The hyperfine ground state of a trapped electron with 90 nuclei

A spin 1/2, S₁, has H = Σ A S₁·I (model values, MHz) with 6 × ³⁵Cl (I = 3/2, A = 50), 8 × ²³Na (I = 3/2, A = 40), 8 × ¹⁹F (I = 1/2, A = 30), 8 × ³⁵Cl (I = 3/2, A = 24), 12 × ³⁵Cl (I = 3/2, A = 12), 12 × ¹⁹F (I = 1/2, A = 8), 12 × ³⁵Cl (I = 3/2, A = 4) and 24 × ³⁵Cl (I = 3/2, A = 2). Bound the lowest energy E₀.

Bounds are rounded outwards (lower ones down, upper ones up), term by term in the sums for δ. Errors come from the printed bounds.

E₀ is at least the sum of the minima of H's parts, and for spins a ≤ b a dot product lies between −a(b+1) and ab. Nucleus by nucleus, E₀ ≥ −6×50×(1/2)×(3/2 + 1) − 8×40×(1/2)×(3/2 + 1) − 8×30×(1/2)×(1/2 + 1) − 8×24×(1/2)×(3/2 + 1) − 12×12×(1/2)×(3/2 + 1) − 12×8×(1/2)×(1/2 + 1) − 12×4×(1/2)×(3/2 + 1) − 24×2×(1/2)×(3/2 + 1) = −1567.

Call the groups' total spins S₂ to S₉. A star of bonds has no sign problem, so by Perron–Frobenius the ground state has each at its largest size, K = 6×3/2 = 9 for S₂, 8×3/2 = 12 for S₃, 8×1/2 = 4 for S₄, 8×3/2 = 12 for S₅, 12×3/2 = 18 for S₆, 12×1/2 = 6 for S₇, 12×3/2 = 18 for S₈ and 24×3/2 = 36 for S₉. Lieb–Mattis gives its total spin, S = |9 + 12 + 4 + 12 + 18 + 6 + 18 + 36 − 1/2| = 229/2. The collinear state gives E₀ ≤ −(1/2)×(50×9 + 40×12 + 30×4 + 24×12 + 12×18 + 8×6 + 4×18 + 2×36) = −873, and group by group E₀ ≥ −50×(1/2)×(9 + 1) − 40×(1/2)×(12 + 1) − 30×(1/2)×(4 + 1) − 24×(1/2)×(12 + 1) − 12×(1/2)×(18 + 1) − 8×(1/2)×(6 + 1) − 4×(1/2)×(18 + 1) − 2×(1/2)×(36 + 1) = −958.

Slice the couplings into nested layers, each with one coupling to a sum of spins S(…):
  10 S₁·S₂ ≥ −10×(1/2)×(9 + 1) = −50
  10 S₁·S(2,3) ≥ −10×(1/2)×(21 + 1) = −110
  6 S₁·S(2,3,4) ≥ −6×(1/2)×(25 + 1) = −78
  12 S₁·S(2,3,4,5) ≥ −12×(1/2)×(37 + 1) = −228
  4 S₁·S(2…6) ≥ −4×(1/2)×(55 + 1) = −112
  4 S₁·S(2…7) ≥ −4×(1/2)×(61 + 1) = −124
  2 S₁·S(2…8) ≥ −2×(1/2)×(79 + 1) = −80
  2 S₁·S(2…9) ≥ −2×(1/2)×(115 + 1) = −116
So E₀ ≥ −898.

For spin 1/2 and A > 0 the ground state has every group up and the central spin down, mixed with single flip-flops. Its energy is −ΣAK/2 − δ, where the secular equation reads δ = Σ A²K/(2ΣAK + 2δ − A). Here 2ΣAK = 3492 and A²K = 50²×9 = 22500, 40²×12 = 19200, 30²×4 = 3600, 24²×12 = 6912, 12²×18 = 2592, 8²×6 = 384, 4²×18 = 288, 2²×36 = 144. The right side falls with δ, so upper and lower bounds alternate, starting from half the largest A:
  δ ≤ 25 gives δ ≥ 22500/3492 + 19200/3502 + 3600/3512 + 6912/3518 + 2592/3530 + 384/3534 + 288/3538 + 144/3540 ≥ 6.44 + 5.48 + 1.02 + 1.96 + 0.73 + 0.1 + 0.08 + 0.04 = 15.85
  δ ≥ 15.85 gives δ ≤ 22500/3473.7 + 19200/3483.7 + 3600/3493.7 + 6912/3499.7 + 2592/3511.7 + 384/3515.7 + 288/3519.7 + 144/3521.7 ≤ 6.48 + 5.52 + 1.04 + 1.98 + 0.74 + 0.11 + 0.09 + 0.05 = 16.01
So E₀ ≥ −(3492/4 + 16.01) = −889.01, and E₀ ≤ −888.85.

From above, couple spins of sizes a and b to c (a ⊗ b → c), step by step. In a coupled state Sᵢ acts as gᵢS(X) (projection theorem), with g = 1 at first. Joining X to Y adds the energy G times the product S(X)·S(Y), where G = Σ A gᵢgⱼ over the bonds between them:
  Align S(2,3,4,5) to 37: g = 4/37 for spin 4, 9/37 for spin 9 and 12/37 for spin 12.
  Align S(6,7,8,9) to 78: g = 1/13 for spin 6, 3/13 for spin 18 and 6/13 for spin 36.
  S₁ with S(2,3,4,5), 1/2 ⊗ 37 → 73/2: product (1368.75 − 0.75 − 1406)/2 = −19, G = 50×(9/37) + 40×(12/37) + 30×(4/37) + 24×(12/37) = 1338/37, energy −25422/37; g scales by (0.75 − 19)/1368.75 = −1/75 and 76/75.
  S(1…5) with S(6,7,8,9), 73/2 ⊗ 78 → 229/2: product (13224.75 − 1368.75 − 6162)/2 = 2847, G = 12×(−1/75)×(3/13) + 8×(−1/75)×(1/13) + 4×(−1/75)×(3/13) + 2×(−1/75)×(6/13) = −68/975, energy −198.56.
So E₀ ≤ −25422/37 − 198.56 < −885.64, with S = 229/2.

Diagonalizing 9 states certifies −888.964 ≤ E₀ ≤ −888.963 MHz. Measured from the upper end, and relative to the 15.963 that it gains below the collinear state, the errors are 4248% for nuclei, 432% for groups, 57% for layers, 0.29% for δ's lower bound on E₀ and 21% for the coupled state. At total Sᶻ = 229/2, ⟨Sᶻ⟩ ≈ −0.491 for S₁, 8.996 for S₂, 11.997 for S₃, 3.999 for S₄, 11.999 for S₅, 18.000 for S₆, 6.000 for S₇, 18.000 for S₈ and 36.000 for S₉.